5 fermions (3 up, 2 down) with Coulomb, linear and harmonic forces in 3D

In the 3D continuum (ħ = 1), 5 fermions (3 up, 2 down) have H = Σ pᵢ²/2 + Σ (−1/rᵢⱼ + rᵢⱼ + rᵢⱼ²), with 10 pairs. Bound the lowest energy E at zero total momentum.

Final and intermediate bounds are rounded outwards (lower ones down, upper ones up), with their coefficients rounded in the safe direction. Gaps come from the printed numbers.

1. Hall and Post's identity. At zero total momentum Σ pᵢ² = Σ (pᵢ − pⱼ)²/5, so H is 2/5 of a sum over pairs of h = −∇² − 5/(2r) + 5r/2 + 5r²/2. Total spin at least 1/2 makes at least 3·5·3/8 + 3/8 = 6 of the 10 pairs triplets on average, and those are odd in r. Odd levels lie higher, so that least number is the worst case.

2. A Coulomb envelope. Positive powers of r are convex in 1/r, so they lie above their tangents, and −∇² − g/r ≥ −g²/(2ℓ + 2)² at angular momentum ℓ.
Touching at r = 0.5, h ≥ −∇² + 4.375 − 3.75/r ≥ 4.375 − 3.75²/4 ≥ 0.859 for even pairs.
Touching at r = 0.93, h ≥ −∇² + 11.13675 − 8.684035/r ≥ 11.13675 − 8.684035²/16 ≥ 6.423 for odd pairs.
So E ≥ 1.6·0.859 + 2.4·6.423 ≥ 16.78.

3. Local energies. If φu > 0 and Q = r(h − ε)(φu)/φ ≥ 0, then h ≥ ε at that angular momentum, by Barta's inequality. The polynomial u is the series solution of Q = 0, cut off and rounded down.
Even pairs are lowest at ℓ = 0.
ε = 2.18, φ = exp(−1.6r − 0.63r²): Q = −ru″ − (2 − 3.2r − 2.52r²)u′ + (0.7 − 0.96r − 1.532r² + 0.9124r³)u.
Then u = 1 + 0.35r gives Q ≥ 0.405r − 0.986r² + 0.376r³ + 0.319r⁴ ≥ r(r − 0.70)²(0.822 + 0.319r), term by term.
ε = 2.243, φ = exp(−2r − 0.63r²): Q = −ru″ − (2 − 4r − 2.52r²)u′ + (1.5 − 2.463r − 2.54r² + 0.9124r³)u.
Then u = 1 + 0.75r + 0.277r² gives Q ≥ 0.1342r² − 0.2788r³ − 0.01928r⁴ + 0.2527r⁵ ≥ r²(r − 0.64)²(0.304 + 0.2527r), term by term.
Odd pairs are lowest at ℓ = 1.
ε = 7.84, φ = r·exp(−1.4r − 0.63r²): Q = −ru″ − (4 − 2.8r − 2.52r²)u′ + (3.1 − 3.5r − 1.028r² + 0.9124r³)u.
Then u = 1 + 0.77r gives Q ≥ 0.02 + 1.04r − 1.79r² + 0.120r³ + 0.702r⁴ ≥ r(r − 0.87)²(1.34 + 0.702r), term by term.
ε = 7.96, φ = r·exp(−1.8r − 0.63r²): Q = −ru″ − (4 − 3.6r − 2.52r²)u′ + (4.7 − 4.9r − 2.036r² + 0.9124r³)u.
Then u = 1 + 1.17r + 0.481r² gives Q ≥ 0.02 + 0.001r + 0.9033r² − 1.403r³ + 0.08819r⁴ + 0.4388r⁵ ≥ r²(r − 0.97)²(0.939 + 0.4388r), term by term.
ε = 7.99, φ = r·exp(−2.1r − 0.63r²): Q = −ru″ − (4 − 4.2r − 2.52r²)u′ + (5.9 − 6.1r − 2.792r² + 0.9124r³)u.
Then u = 1 + 1.47r + 0.874r² + 0.246r³ gives Q ≥ 0.02 + 0.007r + 0.0156r² + 0.4327r³ − 0.7399r⁴ + 0.1106r⁵ + 0.2244r⁶ ≥ r³(r − 0.90)²(0.514 + 0.2244r), term by term.
The first polynomials give E ≥ 1.6·2.18 + 2.4·7.84 ≥ 22.30, and the last E ≥ 1.6·2.243 + 2.4·7.99 ≥ 22.76.

4. A trial state. Fill the unit oscillator's orbitals, labelled by Cartesian quanta: (0,0,0) (1,0,0) (0,1,0) for spin up; (0,0,0) (1,0,0) for spin down. The pair distribution follows from the form factors ⟨a|e^(ik·r)|b⟩, quoted without e^(−x/2), where x = k²/2. Each mode contributes the Laguerre polynomial Lₙ(y) on the diagonal, and the squared modulus (m!/n!)y^(n−m)[Lₘ^(n−m)(y)]² between m < n quanta, with y half the square of that component of k. The squared form factors between different orbitals average to x/3 for (0,0,0)(1,0,0), (0,0,0)(0,1,0); x²/15 for (1,0,0)(0,1,0).
Averaged over directions, the square of the diagonal form factors' sum is 25 − 10x + 19x²/15.
Exchange removes the sum of all squared moduli, 3 + 8x²/15 (spin up) and 2 + x²/5 (spin down).
Halving the rest, Σ⟨e^(ik·rᵢⱼ)⟩ = (10 − 5x + 4x²/15)e^(−x). By Fourier transformation, xʲe^(−x) adds to ⟨rˢ⟩ the Gaussian's value times (−s/2)(1 − s/2)…(j − 1 − s/2).
In Σ⟨1/rᵢⱼ⟩ the powers of x count as 1, 1/2, 3/4 times √(2/π), which gives (10 − 5/2 + 0.2)·√(2/π) ≥ 6.1437.
In Σ⟨rᵢⱼ⟩ the powers of x count as 1, −1/2, −1/4 times 2√(2/π), which gives (10 + 5/2 − 1/15)·2√(2/π) ≤ 19.841.
In Σ⟨rᵢⱼ²⟩ the powers of x count as 1, −1, 0 times 3, which gives (10 + 5)·3 = 45.
No particle can lose a quantum, so the centre of mass is in its ground state, and the relative motion has the oscillator energy 3 + 6 = 9, half of it kinetic.

5. The upper bound. Stretching that state by t gives ⟨H⟩ ≤ 9/(2t²) − 6.1437/t + 19.841t + 45t². At t = 0.46, E ≤ 26.56.

Result: 22.76 ≤ E ≤ 26.56. Relative to the trial state's kinetic energy, (9/2)/0.46² ≈ 21.3, the gaps are 45.9% (Coulomb envelope), 20.0% (first polynomial) and 17.8% (last polynomial). The pair's numerical solution, which guided each ε, would give 22.95 (uncertified).